Casimir bounds for spins 1 and 2 on a centred cube with capped faces and no cube edges

Sites 1…10 have spin s = 1; sites 11…15 have spin s = 2. H = Σ J Sᵢ·Sⱼ over 32 bonds:
J = 2 on 1–11, 1–13, 2–11, 2–13, 3–12, 3–13, 4–12, 4–13, 5–11, 5–14, 6–11, 6–14, 7–12, 7–14, 8–12, 8–14
J = 1 on 1–9, 2–10, 3–9, 4–10, 5–9, 6–10, 7–9, 8–10
J = −1 on 1–15, 2–15, 3–15, 4–15, 5–15, 6–15, 7–15, 8–15
Bound E₀, the lowest of its 1.8×10⁸ energies, by splitting H into solvable pieces.

Bounds are rounded outwards (lower ones down, upper ones up). Gaps, the slack and its shares come from the printed numbers.

If H is a sum of pieces, E₀ is at least the sum of their lowest eigenvalues. S(A) sums the spins on the sites A, so S(A)² = Σ s(s+1) + 2Σ Sᵢ·Sⱼ. Two such spins of sizes a and b, coupled to c (written a ⊗ b → c), have S(A)·S(B) = [c(c+1) − a(a+1) − b(b+1)]/2. Images are under the 16 symmetries generated by (3 5)(4 6)(11 13)(12 14), (1 2)(3 4)(5 6)(7 8)(9 10) and (1 3)(2 4)(5 7)(6 8)(11 12).

Minimizing each bond, E₀ ≥ −8×1×(1 + 1) − 16×2×1×(2 + 1) − 8×1×2 = −128. That would need S₉·S(1,3,5,7) = −4×2 = −8, below its minimum −5.

A star is a site with some of its neighbours. A linear program shares the couplings among stars:
  S₁₁·S(1,2,5,6) ≥ −2×(4 + 1) = −10; likewise S₁₂·S(3,4,7,8), S₁₃·S(1,2,3,4) and S₁₄·S(5,6,7,8)
  S₁·S(9,11,13) ≥ −1×(5 + 1) = −6 [8 images]
  −S₁·S₁₅ ≥ −1×2 = −2; likewise S₂·S₁₅, S₃·S₁₅, S₄·S₁₅, S₅·S₁₅, S₆·S₁₅, S₇·S₁₅ and S₈·S₁₅
Pairs in several pieces get their full J: 2×1 = 2 on 1–11 (and pairs equivalent by symmetry). So E₀ ≥ −4×10 − 8×6 − 8×2 = −104. Bicliques such as S(9,15)·S(1,3,5,7) gain nothing.

Any state's mean energy bounds E₀ from above. A collinear state with 9…14 down satisfies every bond and gives −16×4 − 8×2 − 8×1 = −88. In a coupled state Sᵢ acts as gᵢS(A) (projection theorem), with g = 1 at first. Joining A to B adds the energy K times the product S(A)·S(B), where K = Σ J gᵢgⱼ over the bonds between them:
  Align S(1,2) to 2: g = 1/2.
  Align S(3,4) to 2: g = 1/2.
  Align S(5,6,7,8,15) to 6: g = 1/6 for s = 1 and 1/3 for s = 2, inner bonds −4×1×2 = −8.
  Align S(9,10,11,13) to 6: g = 1/6 for s = 1 and 1/3 for s = 2.
  S(1,2) with S(9,10,11,13), 2 ⊗ 6 → 4: product (20 − 6 − 42)/2 = −14, K = 2×1×(1/6)×(1/2) + 4×2×(1/3)×(1/2) = 1.5, energy −21; g scales by (6 − 14)/20 = −2/5 and 7/5.
  S(1,2,9,10,11,13) with S₁₂, 4 ⊗ 2 → 6: product (42 − 20 − 6)/2 = 8, K = 0, energy 0; g scales by (20 + 8)/42 = 2/3 and 1/3.
  S(1,2,9…13) with S(3,4), 6 ⊗ 2 → 4: product (20 − 42 − 6)/2 = −14, K = 2×1×(7/45)×(1/2) + 2×2×(1/3)×(1/2) + 2×2×(14/45)×(1/2) = 13/9, energy −182/9; g scales by (42 − 14)/20 = 7/5 and −2/5.
  S(1,2,3,4,9…13) with S(5,6,7,8,15), 4 ⊗ 6 → 2: product (6 − 20 − 42)/2 = −28, K = −2×1×(−14/75)×(1/3) − 2×1×(−1/5)×(1/3) + 4×1×(1/6)×(49/225) + 2×2×(1/6)×(98/225) + 2×2×(1/6)×(7/15) = 226/225, energy −6328/225; g scales by (20 − 28)/6 = −4/3 and 7/3.
  S(1…13,15) with S₁₄, 2 ⊗ 2 → 0: product (0 − 6 − 6)/2 = −6, K = 4×2×(7/18) = 28/9, energy −56/3.
So E₀ ≤ −8 − 21 − 182/9 − 6328/225 − 56/3 = −7201/75, with S = 0.

method | certified E₀ | relative gap to −99.517
32 bonds | ≥ −128.000 | 29%
+ 401 stars | ≥ −104.000 | 4.5%
+ 90 bicliques | ≥ −104.000 | 4.5%
+ mixtures of S(A)², S(B)², S(A)·S(B) on pairs, ≤ 6 connected sites, stars or bicliques (0.4 s) | ≥ −104.000 | 4.5%
SDP, ⟨O†O⟩ ≥ 0 for O linear in the spins (16 moments, <0.1 s) | ≥ −154.565 | 55%
SDP, O quadratic (474 moments, 0.9 s) | ≥ −99.729 | 0.21%
collinear | ≤ −88.000 | 12%
coupled | ≤ −96.013 | 3.5%
matrix-product state (80 multiplets kept, S = 0, 3 s) | ≤ −99.517 | 0

Uncertified ⟨Sᵢ·Sⱼ⟩, averaged over images, in the matrix-product state (coupled state in brackets): −1.11 (−1.07) on 1–9, −2.35 (−2.26) on 1–11, 1.93 (1.90) on 1–15. The last split's slack, −99.517 + 104 = 4.483, divides among its pieces by how far their means in that state (from unrounded correlations) exceed their minima:
piece | mean | minimum | share with images
S₁₁·S(1,2,5,6) | −9.395 | −10 | 54%
S₁·S(9,11,13) | −5.812 | −6 | 34%
−S₁·S₁₅ | −1.931 | −2 | 12%